15 free fermions in a polyomino of 14 squares

· · A B ·
· C D E F
G H I J K
L M N · ·

A to N are unit squares. Spinless fermions fill the lowest 15 levels λₙ of the continuum −∇² in their union, which has hard walls. Bound each level and the total energy. Is Weyl's two-term formula a bound?

Bounds are rounded outwards (lower ones down, upper ones up). Gaps and percentages come from the printed numbers.

With area 14, the Li–Yau bound on the sum is 2π×15²/14 ≥ 100.9. Cutting the region into rectangles, and freeing each side that isn't entirely wall, lowers every level. A rectangle's levels are π² times the sum of (half-waves/length)² along x and y:

piece | size | hard on | levels/π²
AB | 2×1 | left, right, top | (1/2)² + (1/2)² = 1/2; 1 + (1/2)² = 5/4; too high: (1/2)² + (3/2)² = 5/2
CD | 2×1 | left | (1/4)² + 0 = 1/16; (3/4)² + 0 = 9/16; (1/4)² + 1 = 17/16; too high: (3/4)² + 1 = 25/16
EFJK | 2×2 | right, bottom | (1/4)² + (1/4)² = 1/8; (1/4)² + (3/4)² = 5/8; (3/4)² + (1/4)² = 5/8; (3/4)² + (3/4)² = 9/8; too high: (1/4)² + (5/4)² = 13/8
GHILMN | 3×2 | left, bottom | (1/6)² + (1/4)² = 13/144; (1/2)² + (1/4)² = 5/16; (1/6)² + (3/4)² = 85/144; (5/6)² + (1/4)² = 109/144; (1/2)² + (3/4)² = 13/16; (5/6)² + (3/4)² = 181/144; too high: (7/6)² + (1/4)² = 205/144

Hard partitions raise every level:

piece | size | levels/π²
AB, MN | 2×1 | (1/2)² + 1 = 5/4; 1 + 1 = 2; too high: (3/2)² + 1 = 13/4
CDEFHIJK | 4×2 | (1/4)² + (1/2)² = 5/16; (1/2)² + (1/2)² = 1/2; (3/4)² + (1/2)² = 13/16; (1/4)² + 1 = 17/16; (1/2)² + 1 = 5/4; 1 + (1/2)² = 5/4; (3/4)² + 1 = 25/16; (5/4)² + (1/2)² = 29/16; 1 + 1 = 2; too high: (1/4)² + (3/2)² = 37/16
GL | 1×2 | 1 + (1/2)² = 5/4; 1 + 1 = 2; too high: 1 + (3/2)² = 13/4

Crouzeix–Raviart levels μₙ on triangles of diameter at most h give 1/λₙ ≤ 1/μₙ + (0.1893h)² (Liu). This proves λ₁₉ ≥ 22.1, which lets the Lehmann–Goerisch method turn 18 piecewise polynomial Ritz functions into lower bounds. Level by level, there are four lower bounds and two upper ones:

n | ≥ cut | ≥ enclosing 5×4 box | ≥ Liu | ≥ Lehmann | ≤ Ritz | ≤ partitioned
1 | 0.61 | 1.01 | 1.88 | 1.90439 | 1.90441 | 3.09
2 | 0.89 | 2.19 | 3.16 | 3.19002 | 3.19004 | 4.94
3 | 1.23 | 2.86 | 5.03 | 5.07341 | 5.07342 | 8.02
4 | 3.08 | 4.04 | 5.61 | 5.66340 | 5.66342 | 10.49
5 | 4.93 | 4.16 | 7.02 | 7.09612 | 7.09615 | 12.34
6 | 5.55 | 5.94 | 8.01 | 8.08134 | 8.08135 | 12.34
7 | 5.82 | 6.02 | 9.97 | 10.10476 | 10.10482 | 12.34
8 | 6.16 | 6.93 | 10.64 | 10.75319 | 10.75324 | 12.34
9 | 6.16 | 7.13 | 11.56 | 11.70656 | 11.70662 | 12.34
10 | 7.47 | 8.78 | 12.77 | 12.92798 | 12.92805 | 15.43
11 | 8.01 | 9.10 | 12.92 | 13.11329 | 13.11336 | 17.89
12 | 10.48 | 10.26 | 14.72 | 14.94645 | 14.94655 | 19.74
13 | 11.10 | 10.48 | 15.64 | 15.88554 | 15.88574 | 19.74
14 | 12.33 | 11.44 | 17.10 | 17.39624 | 17.39667 | 19.74
15 | 12.40 | 11.86 | 17.77 | 18.10041 | 18.10127 | 19.74

Below, bracketing sums the cut and partitioned columns, and the finer Liu row and the last row sum theirs. The other rows are separate runs. Rows with a polynomial degree use Lehmann–Goerisch and Ritz, on meshes that are plain or graded towards the re-entrant corners. Liu's totals are compared with the last upper bound.

method | size | total ≥ | total ≤ | gap/upper | time
bracketing | 4 and 4 pieces | 96 | 201 | 52% | –
Liu, h = 0.50 | 318 edges | 130.7 | – | 16% | 40 ms
Liu, h = 0.13 | 5304 edges | 153.8 | – | 1.4% | 0.4 s
degree 2 | 95 functions | no bound, as Ritz value 18 is 23.52 | 165.0 | – | 5 ms
degree 3 | 226 functions | 153.6 | 156.8 | 2.0% | 20 ms
degree 3, graded | 634 functions | 155.1 | 156.3 | 0.77% | 40 ms
degree 5, graded | 2976 functions | 155.9431 | 155.9452 | 0.0013% | 0.1 s

With perimeter 18, Weyl's (14λ − 18√λ)/(4π) = n − 1/2 gives 2.47, 3.88, 5.17, 6.39, 7.58, 8.74, 9.87, 11.0, 12.1, 13.2, 14.3, 15.4, 16.4, 17.5, 18.6. It is over 0.6% too high for n = 1, 2, 3, 4, 5, 6, 8, 9, 10, 11, 12, 13 and 15 and over 0.6% too low for n = 7, so it bounds the levels from neither side. Its total is 163.